Two spin-½ fermions in a triple well, in one dimension

Two spin-½ fermions (ħ = m = 1) move in the continuum on the whole line, in the potential v(x) = −2/cosh²((x + 2.75)/0.75) − 2/cosh²((x − 0.25)/0.75) − 2/cosh²((x − 2.75)/0.75). They have the Rydberg-dressed repulsion w(r) = 0.5/[1 + r⁶]. E is the lowest singlet, and E′ the lowest triplet.

Bounds, including those on v and orbital energies, are rounded outwards (lower ones down, upper ones up). Tabulated gaps come from the printed numbers.

Cutting the line at ±8 with Neumann conditions can only lower E, and v ≥ −0.001 outside. With one or two particles out there, their repulsion dropped and the rest bounded as below, the energy is at least −1.192 − 0.001 = −1.193 or −2 × 0.001 = −0.002. So a lower bound for |x| < 8 holds on the whole line, up to −1.193.

Inside the cuts, orbitals 1 to 4 have energies of at least −1.1913, −1.0574, −0.9266, −0.0289. Dropping w gives E ≥ −2 × 1.1913 = −2.3826.

A preliminary trial state gives E ≤ −2.27. Bazley's inequality w ≥ P[P(w + c)⁻¹P]⁻¹P − c holds for any projection P and shift c > 0. If P keeps the orbital products with energy under the cutoff −2.27 + c, all others stay at or above −2.27, and a finite matrix gives the bound. For the orbitals (1,1) alone, ⟨w⟩ ≈ 0.187 would become 1/4.343 − 0.15 ≈ 0.080 at c = 0.15. The cutoff −2.12 keeps (1,1) and (1,2), where 1/(w + 0.15) ≈ [[4.343, −0.572], [−0.572, 5.314]]. From unrounded entries and orbital energies, H becomes [[−2.299, 0.025], [0.025, −2.208]], which gives −2.306. The best trial state's main configurations in the first eight orbitals have these uncertified weights.
orbitals | energy | in that matrix's lowest state | in the best trial state (hard-wall orbitals)
(1,1) | −2 × 1.1913 = −2.3826 | 0.9378 | 0.7044
(1,2) | −1.1913 − 1.0574 = −2.2487 | 0.0622 | 0.1906
(2,2) | −2 × 1.0574 = −2.1148 | left out | 0.0404
(1,3) | −1.1913 − 0.9266 = −2.1179 | left out | 0.0390
(3,3) | −2 × 0.9266 = −1.8532 | left out | 0.0209
(2,3) | −1.0574 − 0.9266 = −1.9840 | left out | 0.0036
(1,4) | −1.1913 − 0.0289 = −1.2202 | left out | 0.0002
all others | – | under 0.0005 | 0.0009

Rayleigh–Ritz with walls at ±8 gives upper bounds, and gaps are relative to w's effect, 0.107.
c | cutoff | Neumann states | lower | upper | gap | time
0.15 | −2.12 | 2 | −2.306 | −2.222 | 79% | 20 ms
1 | −1.27 | 6 | −2.2775 | −2.2735 | 3.7% | 20 ms
1.5 | −0.77 | 17 | −2.2765 | −2.2744 | 2.0% | 20 ms
3 | 0.73 | 45 | −2.27566 | −2.27520 | 0.43% | 30 ms
10 | 7.73 | 199 | −2.275518 | −2.275486 | 0.030% | 50 ms
30 | 27.73 | 623 | −2.2755062 | −2.2755025 | 0.0035% | 0.37 s
At the fixed cutoff 7.73, c = 0.5 gives −2.275847, c = 5 gives −2.275545, c = 10 gives −2.275518 and c = 11 gives only the omitted states' 7.73 − 11 = −3.27. Altogether −2.2755062 ≤ E ≤ −2.2755025. Even without w, the enclosures of the orbital energies would leave a gap of 1.2×10⁻⁶.

The same method encloses the other state.
state | bound without w (inside the cuts) | main orbitals and weight | lower | upper | minus E
lowest triplet | −2.2487 | (1,2), over 99% | −2.2429103 | −2.2429022 | [0.0325922, 0.0326040]

Other repulsions give:
w | E | E′ − E
0.05/[1 + r⁶] | [−2.36471, −2.36470] | [0.11671, 0.11673]
0.125/[1 + r⁶] | [−2.34126, −2.34125] | [0.09419, 0.09422]
0.25/[1 + r⁶] | [−2.31075, −2.31074] | [0.06516, 0.06518]
0.75/[1 + r⁶] | [−2.25920, −2.25919] | [0.01863, 0.01866]